Energy bounds for the spin-½ Heisenberg chain with correlated random bonds

An infinite chain has spins Sₙ of length ½ (ħ = 1). A bond of type A adds 0.75 Sₙ·Sₙ₊₁ to H, and one of type B adds Sₙ·Sₙ₊₁. The letters form a Markov chain: A follows A with probability 1/4, and follows B with probability 1/2. Bound the ground-state energy per site, e.

Bounds are rounded outwards (lower ones down, upper ones up). Gaps and percentages come from the printed numbers.

A and B have frequencies 2/5 and 3/5. Share each term equally among the windows of three spins that hold it. H is the sum of the windows' operators, so e is at least the mean of their lowest levels.

bonds | frequency | operator | lowest level
AA | 1/10 | 0.375 S₁·S₂ + 0.375 S₂·S₃ | −0.375
AB | 3/10 | 0.375 S₁·S₂ + 0.5 S₂·S₃ | −(7 + 2√13)/32 ≈ −0.4441
BA | 3/10 | 0.5 S₁·S₂ + 0.375 S₂·S₃ | −(7 + 2√13)/32 ≈ −0.4441
BB | 3/10 | 0.5 S₁·S₂ + 0.5 S₂·S₃ | −0.5

So e ≥ −0.4540.

From above, cut the chain into blocks in symmetrized ground states, so that cut bonds average to zero. For example, open blocks have ground energies −0.563 for A, −0.750 for B, −1.212 for AAA, −1.385 for AAB, −1.286 for ABA, −1.448 for ABB, −1.563 for BAB and −1.616 for BBB. Cuts chosen from left to right, each after seeing the bonds of the longest allowed block and the next bond, give e ≤ −0.337 for blocks of up to 2 spins, −0.366 for 4, −0.380 for 6, −0.387 for 8 and −0.391 for 10.

In the optimized lower bounds below, each window may pass to the next any operator on their common spins, which can beat the shares printed above. A gap is the distance to −0.391, as a fraction of |e| ≈ 0.391.

spins | words | equal shares | gap | optimized | gap | time
3 | 4 | −0.4540 | 16% | −0.4540 | 16% | 0.1 s
4 | 8 | −0.487 | 25% | −0.453 | 16% | 0.3 s
5 | 16 | −0.438 | 12% | −0.425 | 8.7% | 1 s
6 | 32 | −0.452 | 16% | −0.424 | 8.4% | 5 s
7 | 64 | −0.430 | 10% | −0.415 | 6.1% | 29 s

Hence −0.415 ≤ e ≤ −0.391. The lower bound comes from the optimized windows of seven spins in this table, by a separate certificate that is not printed. As an uncertified estimate, a matrix-product state on a typical sample of 1500 bonds has −0.404 per site, which suggests that roughly 54% of this gap is the upper bound's.